Temple and Schur bounds for Mn₂Cr₂ as a cubane

Sites 1, 3 are Mn²⁺ (s = 5/2); sites 2, 4 are Cr³⁺ (s = 3/2). H = Σ J Sᵢ·Sⱼ over 6 bonds (model values, cm⁻¹):
J = 10 on 2–4
J = 5 on 1–3, 1–4
J = 4 on 1–2, 2–3, 3–4
Bound E(S), the lowest energy of total spin S, and find the ground state's spin.

Bounds are rounded outwards (lower ones down, upper ones up), and the squared elements w and the terms of Schur's sum are rounded up. Errors and differences come from the printed numbers.

With S(…) summing spins, H is H₀ = 5 S₁·S₃ + 10 S₂·S₄ + 4 S(1,3)·S(2,4) plus V = S₁·S₄. If S(1,3) and S(2,4) have spins a and b, H₀ has Kambe's levels ε = 0.5 a(a+1) + 3 b(b+1) + 2 S(S+1) − 81.25. Also S₁·S₄ ≥ −(3/2)×(5/2 + 1) = −5.25.

By Weyl, a sector's nth level is at least its nth ε − 5.25; ρ is this bound for n = 2. Its first Kambe state has ⟨H⟩ = η ≥ E, where each bond of V adds J × projection factors × the dot product of the groups it joins. V's squared elements w to other states follow from 6j symbols, and only nonzero ones are listed. Temple gives E ≥ η − Σw/(ρ − η) if η < ρ. The Schur complement gives E ≥ L if L < ρ and Σ w/(ε − 5.25 − L) ≤ η − L.

S = 0, 4 multiplets: (a, b) = (0, 0) at ε = −81.25, (1, 1) at −74.25, (2, 2) at −60.25, (3, 3) at −39.25.
  η = −81.25 + 0 = −81.25, and ρ = −79.5.
  To (1, 1) at −74.25: w = 175/16 < 10.94
  Temple: E ≥ −81.25 − 10.94/1.75 ≥ −87.51, worse than Weyl's −86.5.
  Schur: L = −83.8 works, as 10.94/4.3 ≤ 2.545 ≤ 2.55.

S = 1, 10 multiplets: (a, b) = (1, 0) at ε = −76.25, (0, 1) at −71.25, (1, 1) at −70.25, (2, 1) at −68.25, …
  η = −76.25 + 0 = −76.25, and ρ = −76.5.
  To (0, 1) at −71.25: w < 3.646
  To (1, 1) at −70.25: w = 5/8 = 0.625
  To (2, 1) at −68.25: w < 6.667
  Temple fails, as η ≥ ρ.
  Schur: L = −79.06 works, as 3.646/2.56 + 0.625/3.56 + 6.667/5.56 ≤ 1.425 + 0.176 + 1.2 = 2.801 ≤ 2.81.

Diagonalization certifies −82.68402 ≤ E(0) ≤ −82.68401. Errors from that upper end, relative to η − E ≈ −81.25 + 82.68401 = 1.43401, with Schur and Ritz keeping the lowest Kambe states exactly:
  Weyl: ≥ −86.5 (266%)
  Temple: ≥ −87.51 (337%)
  1 state: ≥ −83.8 (78%), ≤ −81.25 (100%)
  2 states: ≥ −82.695 (0.77%), ≤ −82.636 (3.3%)
  3 states: ≥ −82.68403 (<0.01%), ≤ −82.68384 (0.012%)
Second-order perturbation theory, −81.25 − 10.94/7 ≈ −82.81, is too low by 8.8% of η − E.

For other spins Weyl gives E(2) ≥ −71.5 from (2, 0), E(3) ≥ −56.5 from (3, 0), E(4) ≥ −36.5 from (4, 0), and no less for the rest. So S = 0 is lowest, by between −79.06 + 82.68401 = 3.62401 and −76.25 + 82.68402 = 6.43402 cm⁻¹.